How small can Cs³⁺ be?

The caesium ion Cs³⁺ has 52 electrons and a fixed nucleus, with H = Σᵢ(−½∇ᵢ² − 55/rᵢ) + W (continuum, nonrelativistic, atomic units), where W sums 1/rᵢⱼ over 1326 pairs. What do bounds on energies prove about ⟨Σrᵢ⟩, ⟨Σrᵢ²⟩ and ⟨Σ1/rᵢ²⟩ in an exact ground state, of energy E?

Bounds are rounded outwards (lower ones down, upper ones up), as are the two percentages that pin ⟨Σ1/rᵢ²⟩. The gap and percentages come from the printed numbers.

The Hartree–Fock determinant [Kr] 4d¹⁰ 5s² 5p⁴ ³P gives E ≤ −7551. So for an observable A and any number t, a lower bound L on H + tA gives, in the ground state, t⟨A⟩ ≥ L − E ≥ L + 7551. Smearing the 52 electrons to Gaussians of width s lowers their repulsion, and their difference from a screening charge (charges q shaped like exp(−r²/a²)) has a positive Coulomb energy. Dropping that square gives Onsager's inequality W ≥ Σᵢu(rᵢ) − D, with u(r) = maxₛ[Σq erf(r/√(a² + s²))/r − 1/(√(2π)s)] and D = ΣΣqq′/√(π(a² + a′²)). That leaves independent electrons, whose lowest levels we add up. At t = 0, (q, a) = (2.1, 0.029), (7.4, 0.092), (18.5, 0.25), (22.8, 0.82) gives D ≤ 2884.80 (the unrounded sum of self-energies near 60.7, 237, 546, 253 and cross terms near 182, 174, 65.8, 580, 231, 555). At a few radii, with one term for each Gaussian and the smeared electron's self-energy last, adding the terms as rounded:

r | best s | u(r) | screened charge 55 − ru
0.03 | 0.023 | 52 + 85 + 83 + 31 − 17 = 234 | 48.0
0.1 | 0.044 | 20.8 + 61.8 + 78.2 + 31.2 − 9.1 = 182.9 | 36.7
0.3 | 0.10 | 7.0 + 24.6 + 54.6 + 29.8 − 4.0 = 112.0 | 21.4
1 | 0.33 | 2.10 + 7.40 + 18.49 + 20.30 − 1.21 = 47.08 | 7.9
3 | 1.3 | 0.70 + 2.46 + 6.16 + 7.56 − 0.31 = 16.57 | 5.3

Lower bounds on the filled levels of −½∇² − 55/r + u are 1s² −1276.64, 2s² −199.25, 2p⁶ −189.04, 3s² −43.55, 3p⁶ −39.00, 3d¹⁰ −30.28, 4s² −9.76, 4p⁶ −8.05, 4d¹⁰ −5.01, 5s² −2.55, 5p⁴ −2.09, so E ≥ −4841.30 − 2884.80 ≥ −7727. That gap, 176 or 2.3% of the upper bound's size, gets divided by t, so t can't be small, while a large t distorts the atom.

The virial theorem puts the kinetic energy at T ≤ 7727. Hardy's inequality gives ⟨Σ1/rᵢ²⟩ ≤ 8T ≤ 61816. Filling oscillator shells, 2 × 1.5 + 6 × 2.5 + 12 × 3.5 + 20 × 4.5 + 12 × 5.5 = 216, gives ⟨Σrᵢ²⟩ ≥ 216²/2T ≥ 3.0. Filling hydrogenic ones gives ⟨Σ1/rᵢ⟩ ≤ 2√((2/2 + 8/8 + 18/18 + 24/32)T) ≤ 341, so ⟨Σrᵢ⟩ ≥ 52²/341 ≥ 7.9. Adding tA to the one-electron potential, and refitting the screening, gives, around the best t:

A | t | L | ⟨A⟩
Σ1/rᵢ² | −0.02 | −8068 | ≤ 25850
Σ1/rᵢ² | −0.05 | −8736 | ≤ 23700
Σ1/rᵢ² | −0.1 | −10949 | ≤ 33980
Σ1/rᵢ² | 0.03 | −7312 | ≥ 7966
Σ1/rᵢ² | 0.07 | −6879 | ≥ 9600
Σ1/rᵢ² | 0.15 | −6245 | ≥ 8706
Σrᵢ | 30 | −7053 | ≥ 16.6
Σrᵢ | 70 | −6303 | ≥ 17.8
Σrᵢ | 150 | −4986 | ≥ 17.1
Σrᵢ² | 30 | −7323 | ≥ 7.6
Σrᵢ² | 70 | −6957 | ≥ 8.4
Σrᵢ² | 150 | −6388 | ≥ 7.7

With the term 70r², (q, a) = (1.5, 0.026), (4.9, 0.07), (12.6, 0.17), (33, 0.42) gives D ≤ 3789.08 and, per electron, the lower bounds 1s² −1247.90, 2s² −171.51, 2p⁶ −160.99, 3s² −16.07, 3p⁶ −11.56, 3d¹⁰ −3.02, 4s² 28.13, 4p⁶ 29.90, 4d¹⁰ 32.72, 4f⁶ 34.32, so H + tA ≥ −3167.68 − 3789.08 ≥ −6957. Hence ⟨Σrᵢ²⟩ ≥ (−6957 + 7551)/70 ≥ 8.4. Compared with t = 0, this filling has 6 more in 4f, with 2 fewer in 5s and 4 fewer in 5p.

With the term 70r, (q, a) = (1.6, 0.026), (4.9, 0.071), (13.5, 0.17), (32, 0.43) gives D ≤ 3810.11 and, per electron, the lower bounds 1s² −1242.92, 2s² −162.99, 2p⁶ −153.20, 3s² −2.17, 3p⁶ 2.02, 3d¹⁰ 9.80, 4s² 43.15, 4p⁶ 44.87, 4d¹⁰ 47.70, 4f⁶ 50.06, so H + tA ≥ −2492.36 − 3810.11 ≥ −6303. Hence ⟨Σrᵢ⟩ ≥ (−6303 + 7551)/70 ≥ 17.8.

The term −0.05/r² lowers the effective l of s states to √(¼ − 0.1) − ½ = −0.11. Then (q, a) = (1.9, 0.024), (7.1, 0.082), (18.8, 0.24), (22.9, 0.8) gives D ≤ 2964.52 and, per electron, the lower bounds 1s² −1670.48, 2s² −235.75, 2p⁶ −196.30, 3s² −50.46, 3p⁶ −40.07, 3d¹⁰ −30.33, 4s² −11.30, 4p⁶ −8.24, 4d¹⁰ −4.99, 5s² −2.86, 5p⁴ −2.16, so H + tA ≥ −5771.20 − 2964.52 ≥ −8736. Hence ⟨Σ1/rᵢ²⟩ ≤ (−8736 + 7551)/(−0.05) ≤ 23700.

For comparison, per electron in the determinant's (not canonical) orbitals:

subshell | ⟨1/r²⟩ | ⟨r⟩ | ⟨r²⟩
1s | 5953 | 0.0276 | 0.00102
2s | 639 | 0.118 | 0.0165
2p | 213 | 0.101 | 0.0124
3s | 131 | 0.312 | 0.111
3p | 43.2 | 0.303 | 0.106
3d | 24.2 | 0.273 | 0.0879
4s | 29.2 | 0.722 | 0.588
4p | 9.33 | 0.751 | 0.640
4d | 4.50 | 0.828 | 0.795
5s | 4.79 | 1.76 | 3.45
5p | 1.45 | 1.95 | 4.26
sum over all 52 | 15400 | 31.6 | 38.8

So ⟨Σ1/rᵢ²⟩, of which 1s supplies 77%, is pinned between 62% and 154% of the determinant's value. The bound on ⟨Σrᵢ⟩ reaches 56% (from T alone, 25%), and that on ⟨Σrᵢ²⟩, of which 5p supplies 44%, reaches 22% (from T alone, 7.7%). Neither gets an upper bound, since for t < 0 the energy is unbounded below.